Bound states of a network with nine attractive vertices and one lead

The wires are AB, AC, AD, DE, EF, EG, FH, GI, HJ, IJ, IK, KL of length 1. A half-infinite lead starts at A. A continuous ψ has the energy ∫ψ′² + Σαψ(vertex)², with α = −2 at A, C, D, F, G, H, J, K and L; α = 0 at B, E and I. Count the levels λ = −κ² below the continuum, and bound them.

Bounds on λ and κ are rounded outwards (lower ones down, upper ones up), and for the supersolution κ coth κℓ is rounded down and κ/sinh κℓ up. Percentages and factors come from the printed bounds, and are rounded up.

For given vertex values, named after the vertices, the least energy is approached with ψ linear on the wires and nearly constant on the leads:

A² + B² − C² + 3E² + 3I² − L² − 2AB − 2AC − 2AD − 2DE − 2EF − 2EG − 2FH − 2GI − 2HJ − 2IJ − 2IK − 2KL
= (B − A)² − (C + A)² + (A − D)² − (D + E)² − (L + K)² + (K − I)² + 4(E − F/4 − G/4)² − (1/4)(F + G + 4H)² + 4(H + G/4 − J/4)² − (1/4)(G + 4I − J)² + 6(I − J/3)² − (2/3)J².

With six negative squares, there are exactly six negative levels.

Cutting every wire at its midpoint lowers all levels, and forcing ψ = 0 at a vertex's neighbours raises the lowest. Either way, each attractive vertex is left at the centre of a star, whose κ solves one equation.

vertex | cut star | pinned star
A | κ[1 + 3 tanh(κ/2)] = 2, κ ≤ 0.889 | unbound: Σ1/ℓ = 3 ≥ 2
C, L | κ[tanh(κ/2)] = 2, κ ≤ 2.4 | κ[coth(κ)] = 2, κ ≥ 1.91
D, F, G, H, J, K | κ[2 tanh(κ/2)] = 2, κ ≤ 1.544 | unbound: Σ1/ℓ = 2 ≥ 2

So −5.76 ≤ λ₁ ≤ −3.64.

For given vertex values, the least energy plus κ²∫ψ² is a quadratic form. Its matrix Q has the diagonal α + κ×(leads) + Σκ coth κℓ and the off-diagonals −κ/sinh κℓ. At κ = 2.07, (κ coth κℓ, κ/sinh κℓ) is (2.136, 0.531) for ℓ = 1. Rounded down and applied to (1, 1, 4, 1, 1, 1, 1, 1, 1, 1, 5, 20), Q gives

A: 6.478×1 − 0.531×(1 + 4 + 1) = 3.292
B: 2.136×1 − 0.531×1 = 1.605
C: 0.136×4 − 0.531×1 = 0.013
D: 2.272×1 − 0.531×(1 + 1) = 1.21
E: 6.408×1 − 0.531×(1 + 1 + 1) = 4.815
F: 2.272×1 − 0.531×(1 + 1) = 1.21
G: 2.272×1 − 0.531×(1 + 1) = 1.21
H: 2.272×1 − 0.531×(1 + 1) = 1.21
I: 6.408×1 − 0.531×(1 + 1 + 5) = 2.691
J: 2.272×1 − 0.531×(1 + 1) = 1.21
K: 2.272×5 − 0.531×(1 + 20) = 0.209
L: 0.136×20 − 0.531×5 = 0.065

Such a positive vector with no negative row (a supersolution) makes Q positive semidefinite, so λ₁ ≥ −4.2849. In general Q has one negative pivot for each level below −κ². Take the pivots from A to L.

At κ = 2.061 they are 6.45, 2.08, 0.084, 2.19, 6.26, 2.21, 2.21, 2.13, 6.26, 2.08, 2.21, 0.00022, and at 2.06 the negative one is L's −0.00092, so −4.2478 ≤ λ₁ ≤ −4.2436.
At κ = 1.977 they are 6.14, 2.00, 0.0023, 0.861, 5.80, 2.05, 2.05, 1.96, 6.01, 1.90, 2.06, −0.097, and at 1.976 the negative ones are D's −0.045 and L's −0.099, so −3.9086 ≤ λ₂ ≤ −3.9045.
At κ = 1.381 they are 4.08, 1.43, −0.580, 1.02, 4.17, 1.00, 0.985, 0.577, 4.14, 0.015, −0.519, 0.624, and at 1.38 the negative ones are C's −0.58, K's −2.3 and L's −0.19, so −1.9072 ≤ λ₃ ≤ −1.9044.
At κ = 0.965 they are 2.84, 1.03, −1.03, 0.362, 1.84, 0.182, −0.707, 1.63, 1.65, 0.055, −0.495, 0.786, and at 0.964 the negative ones are C's −1.0, G's −0.74, K's −1.1 and L's −0.041, so −0.9313 ≤ λ₄ ≤ −0.9292.
At κ = 0.776 they are 2.36, 0.844, −1.30, 0.080, −6.65, 0.510, 0.480, −1.33, 2.00, 0.297, −1.01, 0.0090, and at 0.775 the negative ones are C's −1.3, E's −6.8, H's −1.3, K's −1.0 and L's −0.016, so −0.6022 ≤ λ₅ ≤ −0.6006.
At κ = 0.522 they are 1.79, 0.579, −1.87, −0.289, 6.43, 0.036, −0.522, 1.93, −19.5, 0.013, −0.885, 0.122, and at 0.521 the negative ones are C's −1.9, D's −0.29, G's −0.54, I's −20, K's −1.2 and L's −0.14, so −0.2725 ≤ λ₆ ≤ −0.2714.

Against those upper bounds, κ² of the deepest cut stars overstates the binding energies by at most 36%, 48%, 26%, a factor of 2.6, a factor of 4.0 and a factor of 8.8, and the supersolution, with κ set just above the numerical ground state's, overstates the first by at most 0.98%.

With R the inverse of the zero-energy form's matrix, changing one α by −1/Rᵥᵥ makes that form singular, and a level passes through zero.

vertex | α | Rᵥᵥ | the count becomes
A | −2 | 0 | 6 for every α
B | 0 | 1 | 7 for α < −1
C | −2 | −1 | 5 for α ≥ −1
D | −2 | −1 | 5 for α ≥ −1
E | 0 | 0 | 6 for every α
F | −2 | −3/2 | 5 for α ≥ −4/3
G | −2 | −3/2 | 5 for α ≥ −4/3
H | −2 | 0 | 6 for every α
I | 0 | 0 | 6 for every α
J | −2 | −3/2 | 5 for α ≥ −4/3
K | −2 | 1 | 7 for α < −3
L | −2 | 0 | 6 for every α